Frustrating spins 1 on an 8-site fragment of the face-centred cubic lattice

All 8 sites have spin s = 1. H = Σ J Sᵢ·Sⱼ over 12 bonds:
J = 2 on 1–5
J = 1 on 1–4, 2–5, 2–7, 3–4, 5–6, 6–7, 7–8
J = x on 1–2, 1–6, 2–6, 4–5
As x rises from 0, bound the first point x* at which the ground state's total spin changes.

Bounds are rounded outwards (lower ones down, upper ones up), and the intercepts and slopes of the states' lines are rounded up. Percentages come from the printed bounds.

Write H = A + xB. For x ≤ 0, Lieb–Mattis applies to the sublattices {1,2,3,6,8} and {4,5,7}, of spins 5×1 = 5 and 3×1 = 3, so S = 2. Let E be the lowest energy with S = 2, and F that of the other 8 sectors. Certified diagonalization (<0.1 s) gives, at x = 0:
S | multiplets | energy ≥ | slope ⟨B⟩ ≤
0 | 91 | −10.658 | 3.123
1 | 232 | −11.558 | 3.077
2 | 280 | −12.099 | 3.460
3 | 238 | −10.515 | 3.205
4 | 154 | −8.170 | 3.182
5 | 76 | −5.276 | 3.137
The 3 sectors left out have energy ≥ −1.584.

Split B into solvable pieces, with S(…) summing spins:
  0.5 S(1,2,6)² ≥ 0
  S₄·S₅ ≥ −1×(1 + 1) = −2
Subtract the squares' s(s+1) terms, 1.5×2 = 3. So B ≥ −2 − 3 = −5. By Weyl, F ≥ −11.558 − 5x while E's state at x = 0 gives E ≤ −12.098 + 3.46x, so x* ≥ 0.54/8.46 ≥ 0.0638.

E and F are concave, so they lie above their chords and below their states' lines ⟨A⟩ + x⟨B⟩. The spin holds while one of E's lines is under F's chords, and has changed once one of F's lines is under E's chords. A coarse scan first finds the spin changed at x = 1, so start there.
x = 1: E ≥ −9.832 with line −8.967 − 0.864x, and F ≥ −10.477 (S = 1) with line −9.58 − 0.895x.
  −12.098 + 3.46x minus F's chord is −0.54 at 0 and 1.839 at 1, so x* ≥ 1×0.54/2.379 ≥ 0.22.
  −9.58 − 0.895x minus E's chord is 2.519 at 0 and −0.643 at 1, so x* ≤ 1×2.519/3.162 ≤ 0.80.
x = 0.5: E ≥ −10.497 with line −11.899 + 2.808x, and F ≥ −10.439 (S = 1) with line −10.951 + 1.027x.
  [0, 0.5] is safe: at worst, at 0.5, −10.495 < −10.439.
  −11.899 + 2.808x minus F's chord is −0.056 at 0.5 and 1.386 at 1, so x* ≥ 0.5 + 0.5×0.056/1.442 ≥ 0.51.
  −10.951 + 1.027x minus E's chord is 0.0595 at 0.5 and −0.092 at 1, so x* ≤ 0.5 + 0.5×0.0595/0.1515 ≤ 0.70.
x = 0.6: E ≥ −10.231 with line −11.726 + 2.495x, and F ≥ −10.364 (S = 1) with line −10.658 + 0.493x.
  −11.899 + 2.808x minus F's chord is −0.056 at 0.5 and 0.1498 at 0.6, so x* ≥ 0.5 + 0.1×0.056/0.2058 ≥ 0.5272.
  −10.951 + 1.027x minus E's chord is 0.0595 at 0.5 and −0.1038 at 0.6, so x* ≤ 0.5 + 0.1×0.0595/0.1633 ≤ 0.5365.
x = 0.53: E ≥ −10.4133 with line −11.8584 + 2.7268x, and F ≥ −10.4102 (S = 1) with line −10.8654 + 0.8592x.
  [0.5, 0.53] is safe: at worst, at 0.53, −10.413 < −10.411.
  −11.8584 + 2.7268x minus F's chord is −0.002996 at 0.53 and 0.14168 at 0.6, so x* ≥ 0.53 + 0.07×0.002996/0.144676 ≥ 0.5314.
  −10.8654 + 0.8592x minus E's chord is 0.003276 at 0.53 and −0.11888 at 0.6, so x* ≤ 0.53 + 0.07×0.003276/0.122156 ≤ 0.5319.

So 0.5314 ≤ x* ≤ 0.5319. The width is 0.094% of the lower end, and Weyl's bound reached 12% of that end. To first order in x, S = 1 would cross at (−11.558 + 12.099)/(3.46 − 3.077) ≈ 1.41. Classical spins start to cant near 0.400. Further diagonalization finds a ground state with S = 1 at x = 0.533 and 1; S = 0 at x = 1.5; S = 1 at x = 2, 3, 5 and 10.